# A lower bound from local energies: 5 electrons in 4 orbitals of the chloromethyl radical with its C–H4 bond stretched to 2.70 Å

The chloromethyl radical (CH₂Cl, SMILES [CH2]Cl), with its C–H4 bond stretched from 1.07 to 2.70 Å. We keep 5 electrons in 4 atom-centred combinations of ROHF/cc-pVDZ orbitals of the doublet, and freeze the other 20. They are 1 = sp(C→H4), 2 = s(H4), 3 = p(Cl), 4 = p(C). Only the Coulomb integrals (pp|qq) and the larger exchange integrals (pq|pq) are kept, and the mean field of the others is included in h.

H = Σ h_pq E_pq + ½ Σ (pq|rs) (E_pq E_rs − δ_qr E_ps), where E_pq = a†_p↑ a_q↑ + a†_p↓ a_q↓. It is defined by these rounded integrals, in units of 10 millihartree, with h_pq = h_qp and (pq|rs) = (qp|rs) = (rs|pq). Any others are zero.
h11 = −175, h22 = −121, h33 = −171, h44 = −171, h12 = −6, h34 = −9
(11|11) = 59, (11|22) = 24, (11|33) = 27, (11|44) = 51, (22|22) = 58, (22|33) = 15, (22|44) = 20, (33|33) = 54, (33|44) = 28, (44|44) = 58
(14|14) = 4

Proved bounds are rounded outwards, and the gaps between them come from the printed numbers. Means, estimates and other approximate numbers below are rounded one at a time, so a list of them can miss its exact total in the last digit, and one that shows as zero may just be small. The bounds and gains that are used to compare choices come from unrounded coefficients, so a proof with rounded ones can differ from them. Choices that are combined are tuned again together, so their gains do not simply add.

The aim is to bound the lowest energy E with three up and two down electrons from below, using only a guess at the sizes of the ground state's amplitudes.

## A trial state

For an upper bound use a Gutzwiller state ψ. Start from the determinant with these molecular orbitals, given as unnormalized combinations of orbitals 1 to 4:
two electrons in each of (1, 1, 0, 0) and (0, 0, 10, 3)
one up electron in (0, 0, −3, 10)
Expand it in occupations of the original orbitals, and multiply each term by g_p for every doubly occupied p, with g = (0.3, 0.3, 1, 1).
Let z1 be the number of electrons in orbital 1 minus one, m1 its up electrons minus its down electrons, and so on. Summing exactly over the determinants of ψ gives, after rounding,
⟨z⟩ ≈ (0.00, 0.00, 0.92, 0.08)
⟨z²⟩ ≈ (0.08, 0.08, 0.92, 0.08)
The off-diagonal elements of h contribute −11.559 to its energy and the rest of H −516.591, both rounded up, so E ≤ −528.15.

## One square for each pair of determinants

Choose any positive number u_I for each determinant I. If H connects I and J by the element t, take the vector v = u_J |I⟩ ± u_I |J⟩, with the sign of t. The nonnegative operator |t| v v†/(u_I u_J) has that same element, and has |t| u_J/u_I and |t| u_I/u_J on its diagonal. Subtracting one of these for every such pair leaves a diagonal operator, with the values
e_I = H_II − Σ_J |H_IJ| u_J/u_I, summed over J ≠ I.
So E is at least the lowest of these local energies, which is Barta's inequality. The off-diagonal elements of H are the h_pq, for an electron that moves between p and q, and the exchange integrals (pq|pq), for two opposite spins that change places or a pair that moves. Measure the local energies from −524, the lowest H_II, and write a determinant by what each orbital holds.

Taking every u = 1 gives Gershgorin's bound.

The lowest local energies are those of these determinants, and of any with the same sum:
|↑↓2↑⟩: 0 − 2·6 − 9 = −21
|↓↑2↑⟩: 4 − 2·6 − 9 − 4 = −21
|2↑20⟩: 10 − 2·9 − 6 − 4 = −18
So E ≥ −524 − 21 = −545. The mean local energy, weighted by u², is about 24.63.
That mean is the energy of u itself when the signs are ignored, so no choice of u can give a bound above it.

## Improving the guess

Raising u for a determinant raises its own local energy and lowers its neighbours'. So u should grow where the local energy is lowest. Take u to be a product of factors g^f, like a Jastrow factor, where each f is a simple function of the occupations. These are the families to try:
- each orbital's charge: z1, z2, z3, z4
- Gutzwiller factors: z1², z2², z3², z4²
- each orbital's spin: m1, m2, m3, m4
- spins across the strong hops: m1 m2, m3 m4
- charges across the strong hops: z1 z2, z3 z4
- both ends of a strong hop charged: z1² z2², z3² z4²
- other pairs of charges: z1 z3, z1 z4, z2 z3, z2 z4
- other coupled spins: m1 m4
A family is promising if it accounts for much of the variation in the local energy. So each round shows the share of its variance, weighted by u², that a least-squares fit gains from the family. But the bound depends only on the lowest local energies, so a family helps only if it tells those determinants from their neighbours. The last column is the lowest local energy with that family added, when all the g are tuned to make it highest (computed, not proved). We take the best by that column, for up to four rounds. After each choice we tune the g with a preference for values near 1, round them, and then adjust them in steps of 0.01 to raise the bound. That preference, as well as the rounding, can leave the bound below the value in the table.

## Round 1

| family | share of the variance | lowest local energy |
| --- | --- | --- |
| each orbital's charge | 65% | −14.3 |
| Gutzwiller factors | 34% | −8.0 |
| each orbital's spin | 2% | −18.7 |
| spins across the strong hops | 7% | −16.2 |
| charges across the strong hops | 9% | −13.8 |
| both ends of a strong hop charged | 23% | −12.6 |
| other pairs of charges | 52% | −21.0 |
| other coupled spins | 0% | −21.0 |

Take Gutzwiller factors. Tuning, rounding and adjusting the g gives
u = 0.72^(z1²) · 0.53^(z2²) · 2.22^(z3²) · 0.85^(z4²)

The lowest local energies are those of these determinants, and of any with the same sum, where the ratios are shown rounded:
|↑↓2↑⟩: 0 − 12·0.3816 − 9·0.3829 ≈ −8.03
|↓↑2↑⟩: 4 − 12·0.3816 − 4·1.0000 − 9·0.3829 ≈ −8.03
|2↑20⟩: 10 − 18·0.530 − 6·0.736 − 4·1.000 ≈ −7.96
So E ≥ −524 − 8.03 = −532.03. The mean local energy, weighted by u², is about 11.24.

## Round 2

| family | share of the variance | lowest local energy |
| --- | --- | --- |
| each orbital's charge | 59% | −7.2 |
| each orbital's spin | 0% | −7.3 |
| spins across the strong hops | 2% | −8.0 |
| charges across the strong hops | 22% | −7.6 |
| both ends of a strong hop charged | 0% | −8.0 |
| other pairs of charges | 50% | −6.2 |
| other coupled spins | 0% | −8.0 |

Take other pairs of charges. Tuning, rounding and adjusting the g gives
u = 0.61^(z1²) · 0.5^(z2²) · 2.33^(z3²) · 0.68^(z4²) · 1.2^(z1 z3) · 1.02^(z1 z4) · 1.2^(z2 z3) · 1.31^(z2 z4)

The lowest local energies are those of these determinants, and of any with the same sum, where the ratios are shown rounded:
|↑↓2↑⟩: 0 − 12·0.305 − 9·0.292 ≈ −6.29
|↓↑2↑⟩: 4 − 4·1.000 − 12·0.305 − 9·0.292 ≈ −6.29
|2↑20⟩: 10 − 18·0.5365 − 6·0.6382 − 4·0.6944 ≈ −6.26
So E ≥ −524 − 6.29 = −530.29. The mean local energy, weighted by u², is about 4.06.

## Round 3

| family | share of the variance | lowest local energy |
| --- | --- | --- |
| each orbital's charge | 16% | −6.2 |
| each orbital's spin | 0% | −5.5 |
| spins across the strong hops | 2% | −6.2 |
| charges across the strong hops | 16% | −6.2 |
| both ends of a strong hop charged | 7% | −6.2 |
| other coupled spins | 0% | −6.2 |

Take each orbital's spin. Tuning, rounding and adjusting the g gives
u = 0.65^(z1²) · 0.49^(z2²) · 2.41^(z3²) · 0.7^(z4²) · 1.24^(z1 z3) · 1.01^(z1 z4) · 1.23^(z2 z3) · 1.29^(z2 z4) · 0.92^(m1) · 0.74^(m2) · 1.22^(m3) · 1.22^(m4)

The lowest local energies are those of these determinants, and of any with the same sum, where the ratios are shown rounded:
|↑↓2↑⟩: 0 − 9·0.2905 − 6·0.2583 − 6·0.2541 ≈ −5.69
|2↑20⟩: 10 − 18·0.483 − 6·0.728 − 4·0.650 ≈ −5.66
|02↑2⟩: 51 − 9·2.67 − 6·3.06 − 6·1.98 − 4·0.60 ≈ −5.67
So E ≥ −524 − 5.69 = −529.69. The mean local energy, weighted by u², is about 3.09.

## Round 4

| family | share of the variance | lowest local energy |
| --- | --- | --- |
| each orbital's charge | 25% | −5.5 |
| spins across the strong hops | 8% | −5.5 |
| charges across the strong hops | 25% | −5.5 |
| both ends of a strong hop charged | 15% | −5.5 |
| other coupled spins | 1% | −5.4 |

None of these beats the previous table's best by more than 2 millihartree, so stop.

## Where the slack is

The bound is about 1.54 below the upper bound. In ψ the squares account for 1.17 of that, and local energies above the lowest for 0.37. A perfect u would give about −529.32 (computed, not proved), which is the lowest energy if every off-diagonal element of H is made negative. That is E itself, to these digits, so the fermions' signs cost nothing here.

## Result

So −529.69 ≤ E ≤ −528.15 is proved for this Hamiltonian. The window is 1.54 wide (about 15 millihartree). Diagonalizing in floating point gives E ≈ −529.32, which isn't part of the proof.

# The same method for the out-of-plane π electrons of the cation C[C+]=NC=O

The cation C₃H₄NO⁺ (SMILES C[C+]=NC=O, with its heavy atoms numbered from the left). Bond lengths in Å: C2–N 1.16; C4–O 1.17. We keep 4 electrons in 4 atom-centred combinations of RHF/6-31G orbitals, and freeze the other 32. They are 1 = p(C2), 2 = p(N), 3 = p(C4), 4 = p(O). Only the Coulomb integrals (pp|qq) are kept, and the mean field of the others is included in h. Off-diagonal elements of h that are smaller than 30 millihartree are dropped.

H = Σ h_pq E_pq + ½ Σ (pq|rs) (E_pq E_rs − δ_qr E_ps), where E_pq = a†_p↑ a_q↑ + a†_p↓ a_q↓. It is defined by these rounded integrals, in units of 10 millihartree, with h_pq = h_qp and (pq|rs) = (qp|rs) = (rs|pq). Any others are zero.
h11 = −132, h22 = −181, h33 = −160, h44 = −169, h12 = −21, h23 = −12, h34 = −18
(11|11) = 64, (11|22) = 38, (11|33) = 19, (11|44) = 16, (22|22) = 76, (22|33) = 33, (22|44) = 22, (33|33) = 65, (33|44) = 38, (44|44) = 84

The aim is to bound the lowest energy E with two up and two down electrons from below, using only a guess at the sizes of the ground state's amplitudes.

## A trial state

For an upper bound use a Gutzwiller state ψ. Start from the determinant with these molecular orbitals, given as unnormalized combinations of orbitals 1 to 4:
two electrons in each of (4, 5, 1, 0) and (−1, 0, 5, 10)
Expand it in occupations of the original orbitals, and multiply each term by g_p for every doubly occupied p, with g = (0.6, 0.9, 0.9, 0.4).
Summing exactly over the determinants of ψ gives, after rounding,
⟨z⟩ ≈ (−0.28, 0.27, −0.13, 0.15)
⟨z²⟩ ≈ (0.42, 0.43, 0.31, 0.30)
The off-diagonal elements of h contribute −74.00 to its energy and the rest of H −459.52, both rounded up, so E ≤ −533.52.

## One square for each pair of determinants

The off-diagonal elements of H are the h_pq, for an electron that moves between p and q. Measure the local energies from −476, the lowest H_II, and write a determinant by what each orbital holds.

Taking every u = 1 gives Gershgorin's bound.

The lowest local energies are those of these determinants, and of any with the same sum:
|↑↓↑↓⟩: 0 − 2·21 − 2·18 − 2·12 = −102
|02↑↓⟩: 9 − 2·21 − 2·18 − 12 = −81
|0202⟩: 24 − 2·21 − 2·18 − 2·12 = −78
So E ≥ −476 − 102 = −578. The mean local energy, weighted by u², is about −23.42.

## Improving the guess

Take u to be a product of factors g^f, like a Jastrow factor, where each f is a simple function of the occupations. These are the families to try:
- each orbital's charge: z1, z2, z3, z4
- Gutzwiller factors: z1², z2², z3², z4²
- spins across the strong hops: m1 m2, m2 m3, m3 m4
- charges across the strong hops: z1 z2, z2 z3, z3 z4
- both ends of a strong hop charged: z1² z2², z2² z3², z3² z4²
- other pairs of charges: z1 z3, z1 z4, z2 z4
The last column is the lowest local energy with that family added, when all the g are tuned to make it highest (computed, not proved).

## Round 1

| family | share of the variance | lowest local energy |
| --- | --- | --- |
| each orbital's charge | 12% | −102.0 |
| Gutzwiller factors | 32% | −90.7 |
| spins across the strong hops | 32% | −84.9 |
| charges across the strong hops | 27% | −89.0 |
| both ends of a strong hop charged | 12% | −89.9 |
| other pairs of charges | 68% | −102.0 |

Take spins across the strong hops. Tuning, rounding and adjusting the g gives
u = 0.97^(m1 m2) · 0.88^(m2 m3) · 0.94^(m3 m4)

The lowest local energies are those of these determinants, and of any with the same sum, where the ratios are shown rounded:
|↑↓↑↓⟩: 0 − 42·0.854 − 36·0.827 − 24·0.802 ≈ −84.89
|↑↓↓↑⟩: 0 − 42·1.1023 − 36·1.0682 ≈ −84.75
|0202⟩: 24 − 42·1.031 − 36·1.064 − 24·1.136 ≈ −84.87
So E ≥ −476 − 84.89 = −560.89. The mean local energy, weighted by u², is about −25.16.

## Round 2

| family | share of the variance | lowest local energy |
| --- | --- | --- |
| each orbital's charge | 13% | −70.9 |
| Gutzwiller factors | 19% | −78.7 |
| charges across the strong hops | 23% | −69.7 |
| both ends of a strong hop charged | 4% | −71.3 |
| other pairs of charges | 54% | −69.8 |

Take charges across the strong hops. Tuning, rounding and adjusting the g gives
u = 0.64^(m1 m2) · 0.93^(m2 m3) · 0.58^(m3 m4) · 0.71^(z1 z2) · 0.86^(z2 z3) · 0.78^(z3 z4)

The lowest local energies are those of these determinants, and of any with the same sum, where the ratios are shown rounded:
|↑↑↓↓⟩: 0 − 24·2.9132 ≈ −69.92
|↑↓02⟩: 23 − 18·1.446 − 18·1.251 − 21·1.048 − 21·0.775 − 12·0.499 ≈ −69.82
|0202⟩: 24 − 36·1.15655 − 42·0.95406 − 24·0.51212 ≈ −70.00
So E ≥ −476 − 70 = −546. The mean local energy, weighted by u², is about −47.22.

## Round 3

| family | share of the variance | lowest local energy |
| --- | --- | --- |
| each orbital's charge | 39% | −62.5 |
| Gutzwiller factors | 14% | −66.8 |
| both ends of a strong hop charged | 9% | −68.9 |
| other pairs of charges | 14% | −66.8 |

Take each orbital's charge. Tuning, rounding and adjusting the g gives
u = 0.67^(m1 m2) · 0.9^(m2 m3) · 0.64^(m3 m4) · 0.93^(z1 z2) · 0.85^(z2 z3) · 0.97^(z3 z4) · 0.84^(z1) · 1.2^(z2) · 0.88^(z3) · 1.11^(z4)

The lowest local energies are those of these determinants, and of any with the same sum, where the ratios are shown rounded:
|↑↓↓↑⟩: 0 − 21·1.144 − 18·0.925 − 21·0.560 − 18·0.581 ≈ −62.89
|02↑↓⟩: 9 − 21·1.0796 − 21·0.8745 − 18·0.9791 − 18·0.4446 − 12·0.4365 ≈ −62.90
|2002⟩: 86 − 42·2.3329 − 36·1.4136 ≈ −62.87
So E ≥ −476 − 62.91 = −538.91. The mean local energy, weighted by u², is about −45.77.

## Round 4

| family | share of the variance | lowest local energy |
| --- | --- | --- |
| Gutzwiller factors | 18% | −58.3 |
| both ends of a strong hop charged | 12% | −62.4 |
| other pairs of charges | 18% | −58.3 |

Take Gutzwiller factors. Tuning, rounding and adjusting the g gives
u = 0.55^(m1 m2) · 0.96^(m2 m3) · 0.54^(m3 m4) · 0.44^(z1 z2) · 0.9^(z2 z3) · 0.46^(z3 z4) · 0.73^(z1) · 1.06^(z2) · 1.01^(z3) · 1.29^(z4) · 0.7^(z1²) · 0.82^(z2²) · 0.81^(z3²) · 0.67^(z4²)

The lowest local energies are those of these determinants, and of any with the same sum, where the ratios are shown rounded:
|↑↓↑↓⟩: 0 − 21·1.0002 − 18·0.7812 − 21·0.4744 − 18·0.4788 − 12·0.2208 − 12·0.2005 ≈ −58.70
|02↑↓⟩: 9 − 21·1.000 − 21·0.921 − 18·0.904 − 18·0.449 − 12·0.224 ≈ −58.38
|0202⟩: 24 − 36·1.106 − 42·0.864 − 24·0.272 ≈ −58.63
So E ≥ −476 − 58.71 = −534.71. The mean local energy, weighted by u², is about −57.54.

## Where the slack is

The bound is about 1.19 below the upper bound. In ψ the squares account for 0.22 of that, and local energies above the lowest for 0.96. Rounding accounts for the remaining 0.01. A perfect u would make all the local energies equal, and give about −533.68 (computed, not proved), which is the lowest energy if every off-diagonal element of H is made negative. That is E itself, to these digits, so the fermions' signs cost nothing here.

## Result

So −534.71 ≤ E ≤ −533.52 is proved for this Hamiltonian. The window is 1.19 wide (about 12 millihartree). Diagonalizing in floating point gives E ≈ −533.68, which isn't part of the proof.

# The same method for the out-of-plane π electrons of cyanoacetylene with its C1–C2–C3 angle at 165°

Cyanoacetylene (C₃HN, SMILES C#CC#N, with its heavy atoms numbered from the left), with its C1–C2–C3 angle set to 165°. Bond lengths in Å: C1–C2 1.20; C3–N 1.15. We keep 4 electrons in 4 atom-centred combinations of RHF/6-31G orbitals, and freeze the other 22. They are 1 = p(C1), 2 = p(C2), 3 = p(C3), 4 = p(N). Only the Coulomb integrals (pp|qq) are kept, and the mean field of the others is included in h. Off-diagonal elements of h that are smaller than 20 millihartree are dropped.

H = Σ h_pq E_pq + ½ Σ (pq|rs) (E_pq E_rs − δ_qr E_ps), where E_pq = a†_p↑ a_q↑ + a†_p↓ a_q↓. It is defined by these rounded integrals, in units of 10 millihartree, with h_pq = h_qp and (pq|rs) = (qp|rs) = (rs|pq). Any others are zero.
h11 = −109, h22 = −130, h33 = −134, h44 = −124, h12 = −19, h13 = 3, h23 = −16, h24 = 4, h34 = −21
(11|11) = 63, (11|22) = 36, (11|33) = 20, (11|44) = 14, (22|22) = 66, (22|33) = 34, (22|44) = 20, (33|33) = 66, (33|44) = 38, (44|44) = 76

The aim is to bound the lowest energy E with two up and two down electrons from below, using only a guess at the sizes of the ground state's amplitudes.

## A trial state

For an upper bound use a Gutzwiller state ψ. Start from the determinant with these molecular orbitals, given as unnormalized combinations of orbitals 1 to 4:
two electrons in each of (−2, 2, 13, 20) and (20, 15, 3, −2)
Expand it in occupations of the original orbitals, and multiply each term by g_p for every doubly occupied p, with g = (0.5, 0.95, 0.95, 0.5).
Summing exactly over the determinants of ψ gives, after rounding,
⟨z⟩ ≈ (−0.02, 0.01, −0.07, 0.08)
⟨z²⟩ ≈ (0.32, 0.35, 0.35, 0.33)
The off-diagonal elements of h contribute −80.5396 to its energy and the rest of H −313.9307, both rounded up, so E ≤ −394.47.

## One square for each pair of determinants

The off-diagonal elements of H are the h_pq, for an electron that moves between p and q. Measure the local energies from −335, the lowest H_II, and write a determinant by what each orbital holds.

Taking every u = 1 gives Gershgorin's bound.

The lowest local energies are those of these determinants, and of any with the same sum:
|↑↓↑↓⟩: 0 − 2·21 − 2·19 − 2·16 = −112
|↑↓↓↑⟩: 0 − 2·21 − 2·19 − 2·4 − 2·3 = −94
|20↑↓⟩: 28 − 2·21 − 2·19 − 16 − 4 − 3 = −75
So E ≥ −335 − 112 = −447. The mean local energy, weighted by u², is about −43.25.

## Improving the guess

Take u to be a product of factors g^f, like a Jastrow factor, where each f is a simple function of the occupations. These are the families to try:
- each orbital's charge: z1, z2, z3, z4
- Gutzwiller factors: z1², z2², z3², z4²
- spins across the strong hops: m1 m2, m2 m3, m3 m4
- charges across the strong hops: z1 z2, z2 z3, z3 z4
- both ends of a strong hop charged: z1² z2², z2² z3², z3² z4²
- other pairs of charges: z1 z3, z1 z4, z2 z4
- other coupled spins: m1 m3, m2 m4
The last column is the lowest local energy with that family added, when all the g are tuned to make it highest (computed, not proved).

## Round 1

| family | share of the variance | lowest local energy |
| --- | --- | --- |
| each orbital's charge | 1% | −112.0 |
| Gutzwiller factors | 37% | −90.1 |
| spins across the strong hops | 34% | −81.9 |
| charges across the strong hops | 30% | −95.8 |
| both ends of a strong hop charged | 13% | −95.8 |
| other pairs of charges | 78% | −112.0 |
| other coupled spins | 3% | −102.2 |

Take spins across the strong hops. Tuning, rounding and adjusting the g gives
u = 0.82^(m1 m2) · 0.93^(m2 m3) · 0.84^(m3 m4)

The lowest local energies are those of these determinants, and of any with the same sum, where the ratios are shown rounded:
|↑↓↑↓⟩: 0 − 42·0.7812 − 38·0.7626 − 32·0.6406 ≈ −82.29
|↑↓↓↑⟩: 0 − 42·0.9032 − 38·0.8817 − 14·0.7406 ≈ −81.81
|0202⟩: 49 − 42·1.1905 − 38·1.2195 − 32·1.0753 ≈ −81.75
So E ≥ −335 − 82.29 = −417.29. The mean local energy, weighted by u², is about −49.98.

## Round 2

| family | share of the variance | lowest local energy |
| --- | --- | --- |
| each orbital's charge | 1% | −79.8 |
| Gutzwiller factors | 13% | −79.8 |
| charges across the strong hops | 36% | −75.7 |
| both ends of a strong hop charged | 2% | −76.2 |
| other pairs of charges | 66% | −69.1 |
| other coupled spins | 1% | −79.9 |

Take other pairs of charges. Tuning, rounding and adjusting the g gives
u = 0.74^(m1 m2) · 0.91^(m2 m3) · 0.73^(m3 m4) · 1.5^(z1 z3) · 2.35^(z1 z4) · 1.78^(z2 z4)

The lowest local energies are those of these determinants, and of any with the same sum, where the ratios are shown rounded:
|↑↓↓↑⟩: 0 − 42·0.8022 − 38·0.8132 − 8·0.3335 − 6·0.3958 ≈ −69.64
|↑0↓2⟩: 44 − 16·2.405 − 21·1.780 − 19·0.832 − 4·2.999 − 3·1.567 − 4·1.057 − 3·0.284 ≈ −69.45
|2002⟩: 64 − 42·1.5564 − 38·1.5354 − 8·0.7574 − 6·0.6383 ≈ −69.60
So E ≥ −335 − 69.64 = −404.64. The mean local energy, weighted by u², is about −62.82.

## Round 3

| family | share of the variance | lowest local energy |
| --- | --- | --- |
| each orbital's charge | 13% | −68.8 |
| Gutzwiller factors | 39% | −66.3 |
| charges across the strong hops | 39% | −66.3 |
| both ends of a strong hop charged | 21% | −68.0 |
| other coupled spins | 18% | −67.6 |

Take Gutzwiller factors. Tuning, rounding and adjusting the g gives
u = 0.7^(m1 m2) · 0.94^(m2 m3) · 0.7^(m3 m4) · 1.67^(z1 z3) · 2.58^(z1 z4) · 1.7^(z2 z4) · 1.15^(z1²) · 0.89^(z2²) · 0.91^(z3²) · 1.15^(z4²)

The lowest local energies are those of these determinants, and of any with the same sum, where the ratios are shown rounded:
|↑↓↑↓⟩: 0 − 42·0.689 − 38·0.673 − 32·0.373 ≈ −66.45
|↑↓02⟩: 28 − 21·1.4522 − 21·1.2832 − 19·0.7884 − 19·0.6511 − 16·0.4027 − 4·0.5417 − 3·0.3648 ≈ −66.50
|2002⟩: 64 − 42·1.5021 − 38·1.5359 − 8·0.6438 − 6·0.6185 ≈ −66.31
So E ≥ −335 − 66.5 = −401.5. The mean local energy, weighted by u², is about −63.41.

## Round 4

| family | share of the variance | lowest local energy |
| --- | --- | --- |
| each orbital's charge | 39% | −64.7 |
| charges across the strong hops | 0% | −66.3 |
| both ends of a strong hop charged | 2% | −65.6 |
| other coupled spins | 0% | −66.3 |

Take each orbital's charge. Tuning, rounding and adjusting the g gives
u = 0.7^(m1 m2) · 0.94^(m2 m3) · 0.7^(m3 m4) · 1.7^(z1 z3) · 2.63^(z1 z4) · 1.7^(z2 z4) · 1.13^(z1²) · 0.9^(z2²) · 0.89^(z3²) · 1.12^(z4²) · 0.96^(z1) · 0.97^(z2) · 1.08^(z4)

The lowest local energies are those of these determinants, and of any with the same sum, where the ratios are shown rounded:
|↑↑↓↓⟩: 0 − 16·1.5841 − 16·1.4905 − 4·1.2665 − 4·1.0216 − 3·1.1822 − 3·1.0895 ≈ −65.16
|↑↓02⟩: 28 − 21·1.4117 − 21·1.2474 − 19·0.7904 − 19·0.6412 − 16·0.4293 − 4·0.5052 − 3·0.3745 ≈ −65.05
|2002⟩: 64 − 42·1.4582 − 38·1.5596 − 8·0.5759 − 6·0.6695 ≈ −65.13
So E ≥ −335 − 65.17 = −400.17. The mean local energy, weighted by u², is about −63.67.

## Where the slack is

The bound is about 5.70 below the upper bound. In ψ the squares account for 4.70 of that, and local energies above the lowest for 1.00. A perfect u would make all the local energies equal, and give about −398.77 (computed, not proved), which is the lowest energy if every off-diagonal element of H is made negative. The rest of the way to E is the price of ignoring the signs, which can't all be favourable around every loop of moves.

## Result

So −400.17 ≤ E ≤ −394.47 is proved for this Hamiltonian. The window is 5.70 wide (about 57 millihartree). Diagonalizing in floating point gives E ≈ −394.75, which isn't part of the proof.